A donor at the edge of a square quantum well

An electron between hard walls at z = 0 and 1.5 has H = ½p² − 1/r, with r measured from z = 0 on the axis, in effective atomic units. In the continuum, enclose E, the third level with L_z = 0, measured from (2/9)π².

Bounds are rounded outwards (lower ones down, upper ones up), with the costs Δ rounded down, and θ and the lowest K up. Percentages come from the printed bounds, and the one after “at most” is rounded up.

With ρ the distance in the plane, 1/r ≤ 1/ρ gives the two-dimensional level n = 5/2, E ≥ −2/25.

Subband n is sin(nπz/1.5). The next six subbands, 2, 3, 4, 5, 6 and 7, cost 3, 8, 15, 24, 35 and 48 times (2/9)π² more than the lowest, or at least Δ = 6.57, 17.5, 32.8, 52.6, 76.7 and 105. Hydrogen's ground state gives ⟨1/r⟩ ≤ √(2⟨K⟩) for the whole kinetic energy K. The ratio of that bound to K's excess over the threshold falls as K grows. So in the higher subbands it is greatest at their lowest K, about 8.78, where it's √17.56/6.57 ≤ θ = 0.64. So 0.36Δ is left after the attraction. Let V(ρ) be the elements of 1/r from the lowest subband, with V₁ the diagonal one. Keeping that subband alone, the planar well of depth V₁ bounds E from above. Completing a square with each higher subband's remaining cost gives the deeper well W = V₁ + ΣV²/(0.36Δ), which bounds it from below. The table shows three of the V. Its W sums five, unrounded, and charges the rest of the variance to the sixth Δ.
ρ | 1/ρ | V₁ | V to 2 | V to 3 | V to 4 | variance of 1/r | W | 0.98/ρ + 0.002
0.06 | 16.7 | 1.60 | 0.73 | 0.40 | 0.29 | 0.90 | 1.86 | 16.3
0.1 | 10.0 | 1.57 | 0.69 | 0.35 | 0.24 | 0.70 | 1.79 | 9.80
0.2 | 5.00 | 1.47 | 0.56 | 0.23 | 0.13 | 0.39 | 1.61 | 4.90
0.5 | 2.00 | 1.16 | 0.28 | 0.052 | 0.022 | 0.082 | 1.19 | 1.96
1 | 1.00 | 0.800 | 0.097 | −0.0010 | 0.0033 | 0.0094 | 0.804 | 0.982
2 | 0.500 | 0.466 | 0.020 | −0.0028 | 0.0011 | 4.1e-4 | 0.466 | 0.492
4 | 0.250 | 0.245 | 0.0030 | −5.6e-4 | 2.1e-4 | 9.2e-6 | 0.245 | 0.247
8 | 0.125 | 0.124 | 3.9e-4 | −8.0e-5 | 3.0e-5 | 1.6e-7 | 0.124 | 0.125
20 | 0.0500 | 0.0500 | 2.5e-5 | −5.3e-6 | 2.0e-6 | 6.7e-10 | 0.0500 | 0.0510
30 | 0.0333 | 0.0333 | 7.5e-6 | −1.6e-6 | 6.0e-7 | 5.9e-11 | 0.0333 | 0.0347
The last column is proved to exceed W, so E ≥ −0.002 − 0.98²/(2·2.5²) ≥ −0.0789. The mean squared separation along z is 2.25·(1/3 − 0.5/π²) ≈ 0.636, so far out V₁ ≈ 1/ρ − 0.318/ρ³.

Fine staircases put V₁'s level between −0.058470 and −0.058369, so E ≤ −0.058369. All the V² add up to the variance of 1/r in the lowest subband, so W's sum can stop after a few terms, with the remainder charged to the next Δ:
terms | next Δ | lower | gap/binding | seconds
0 | 6.57 | −0.059094 | 1.2% | 0.7
1 | 17.5 | −0.059027 | 1.1% | 0.8
2 | 32.8 | −0.059019 | 1.1% | 0.7
3 | 52.6 | −0.059018 | 1.1% | 0.8
5 | 105 | −0.059017 | 1.1% | 0.8
So one subband misses at most 1.2% of the binding energy, which is taken at the upper bound. The staircases' own error is 16% of the last gap.

The one-subband state has ⟨ρ⟩ ≈ 12.9 and ⟨V₁⟩ ≈ 0.107, and ⟨V²⟩/Δ is 0.0012/6.57 ≈ 1.8e-4 for 2, 1.4e-4/17.5 ≈ 8.0e-6 for 3, 5.2e-5/32.8 ≈ 1.6e-6 for 4, 1.9e-5/52.6 ≈ 3.6e-7 for 5 and 9.6e-6/76.7 ≈ 1.3e-7 for 6 (uncertified).

Moving the donor (at the centre only odd n couple):
its z | θ | lower | upper | gap/binding
0.75 | 0.36 | −0.070029 | −0.069102 | 1.3%
0.5625 | 0.64 | −0.07082 | −0.06795 | 4.2%
0.375 | 0.64 | −0.06850 | −0.06502 | 5.4%
0.1875 | 0.64 | −0.06322 | −0.06148 | 2.8%
0 | 0.64 | −0.059017 | −0.058369 | 1.1%
−0.375 | 0.64 | −0.054025 | −0.053791 | 0.44%